Density-matrix conditions for a nine-site piece of the triangular lattice in the Hubbard model

The sites, with one orbital each, lie on a triangular grid:

 1   2
   3   4   5   6
         7   8
               9

The 13 nearest-neighbour bonds are 1–2–3–4–5–6, 7–8–9, 1–3, 2–4, 4–7, 5–7, 5–8 and 6–8. The Hamiltonian is H = −t Σ hᵢⱼ + U Σ nᵢ↑nᵢ↓, where hᵢⱼ = Σσ (c†ᵢσ cⱼσ + h.c.) hops along a bond. Here t = 1 and U = 2, so energies are in units of t.

We bound E₀, the lowest energy of this finite lattice model with seven electrons and any spin, by minimizing ⟨H⟩ under conditions that every two-electron density matrix obeys. The dual solutions are verified in interval arithmetic.

Bounds are rounded outwards (lower ones down, upper ones up). Gaps, gains and their percentages come from the printed numbers.

The one-electron levels are −3.220, −2.325, −0.687, −0.191, 0.495, 1, 1.200, 1.655 and 2.072, so seven free electrons leave an open shell, with one in the orbital at −0.191. The best determinant found gives E₀ ≤ −10.1328 and a Lanczos vector of spin 1/2 over 10,584 determinants gives E₀ ≤ −10.5058, a correlation energy of 0.3730.

Averaged over spin rotations and the symmetry (2↔3), the one- and two-electron density matrices have 1218 distinct entries, which fix ⟨H⟩ and are tied by ⟨Σnᵢ⟩ = 7 and ⟨c†c(Σnᵢ − 7)⟩ = 0. Condition D asks for ⟨A†A⟩ ≥ 0 for every combination A of products cc, which gives blocks of 45 singlet and 36 triplet pairs. Alone, it lets all 21 electron pairs take the ground state of two electrons with the one-body terms divided by 6. That energy is at least −0.9764 for a singlet and −0.9242 for a triplet, so E₀ ≥ 21×(−0.9764) = −20.5044. This puts 6.20 electrons in one orbital.

Q does the same for c†c†, and G for c†c less a constant, with 81 charge and 81 spin operators. T1 and T2 ask for ⟨A†A + AA†⟩ ≥ 0 with A made of ccc or of c†cc, in which three-electron terms cancel. Here their terms lie on at most two sites or on one of the 19 connected triples. Symmetry splits the blocks further.

conditions | largest block | seconds | E₀ ≥ | gap/correlation energy
DQ | 37 | 1.1 | −11.337 | 223%
DG | 65 | 1.7 | −10.679 | 46%
DQG | 65 | 1.7 | −10.6497 | 39%
DQG + T1 | 87 | 2.6 | −10.6211 | 31%
DQG + T2 terms within a bond | 71 | 2.0 | −10.6485 | 38%
DQG + T2 terms on any two sites | 179 | 3.9 | −10.6198 | 31%
DQG + T1 + T2 | 269 | 13 | −10.5635 | 15%
DQG at Sᶻ = ½, without the spin average | 129 | 23 | −10.5969 | 24%

The optima found violate the missing conditions by these lowest eigenvalues, for A with a unit vector of coefficients over distinct products of spin orbitals.

optimum | Q (singlet, triplet) | G (charge, spin) | T1 (spin ½, 3/2) | T2 (spin ½, 3/2)
D | −2.4, −2.4 | −4.3, −16 | −2.2, −2.0 | −11, −11
DQ | imposed | −0.12, −0.19 | −0.051, −0.022 | −0.20, −0.19
DG | −0.051, ≥ 0 | imposed | −0.032, −0.0023 | −0.043, −0.010
DQG | imposed | imposed | −0.0083, −0.0015 | −0.013, −0.0095
DQG + T1 | imposed | imposed | imposed | −0.0096, −0.0085

A most violated T2 operator at the DQG optimum has 9%, 66% and 25% of its weight on one, two and three sites. Of the 0.0862 that T1 and T2 gain together, T1 alone brings 33% and T2 within bonds 1%. Taking one block out of DQG lowers its unrounded bound by 0.211 for G's spin block, 0.074 for D's singlets, 0.029 for Q's singlets, 0.020 for G's charge block and 0.004 for D's triplets, and by under 0.001 for Q's triplets. Some of the uncertified optimal moments compare with the symmetry-averaged trial state's as follows.

moment | DQ | DQG | all five | trial state
⟨n₁⟩ | 0.733 | 0.733 | 0.729 | 0.724
⟨n₂⟩ | 0.667 | 0.651 | 0.649 | 0.648
⟨n₄⟩ | 0.843 | 0.850 | 0.850 | 0.852
⟨n₅⟩ | 0.724 | 0.703 | 0.696 | 0.688
⟨n₆⟩ | 0.848 | 0.872 | 0.878 | 0.883
⟨n₁↑n₁↓⟩ | 0.026 | 0.070 | 0.075 | 0.079
⟨n₂↑n₂↓⟩ | 0.019 | 0.066 | 0.070 | 0.071
⟨n₄↑n₄↓⟩ | 0.059 | 0.115 | 0.126 | 0.135
⟨n₅↑n₅↓⟩ | 0.027 | 0.072 | 0.082 | 0.088
⟨n₆↑n₆↓⟩ | 0.038 | 0.077 | 0.087 | 0.097
⟨h₁₂⟩ | 1.101 | 1.103 | 1.107 | 1.120
⟨h₂₃⟩ | 1.245 | 1.258 | 1.262 | 1.266
⟨h₂₄⟩ | 0.652 | 0.686 | 0.685 | 0.674
⟨h₄₅⟩ | 0.794 | 0.796 | 0.805 | 0.803
⟨h₄₇⟩ | 1.180 | 1.158 | 1.175 | 1.203
⟨S₁·S₂⟩ | −0.263 | −0.156 | −0.151 | −0.151
⟨S₂·S₃⟩ | −0.338 | −0.191 | −0.189 | −0.188
⟨S₂·S₄⟩ | −0.093 | −0.065 | −0.057 | −0.053
⟨S₄·S₅⟩ | −0.140 | −0.082 | −0.075 | −0.069
natural occupation 3 | 1.919 | 1.862 | 1.859 | 1.884
natural occupation 4 | 0.913 | 0.971 | 0.989 | 0.996
natural occupation 5 | 0.081 | 0.121 | 0.121 | 0.103

As the electron number N varies, the first three rungs give these lower bounds.

N | best determinant | trial spin | E₀ ≤ | DQ | DG | DQG | last gap/correlation energy
3 | −8.2758 | 1/2 | −8.3560 | −8.425 | −8.3698 | −8.3622 | 7.7%
4 | −10.0892 | 0 | −10.2581 | −10.457 | −10.2673 | −10.2641 | 3.6%
5 | −10.460 | 1/2 | −10.666 | −11.090 | −10.725 | −10.713 | 23%
6 | −10.504 | 0 | −10.843 | −11.463 | −10.923 | −10.907 | 19%
7 | −10.1328 | 1/2 | −10.5058 | −11.337 | −10.679 | −10.6497 | 39%
8 | −9.099 | 0 | −9.616 | −10.625 | −9.855 | −9.793 | 34%
9 | −7.796 | 1/2 | −8.270 | −9.384 | −8.596 | −8.503 | 49%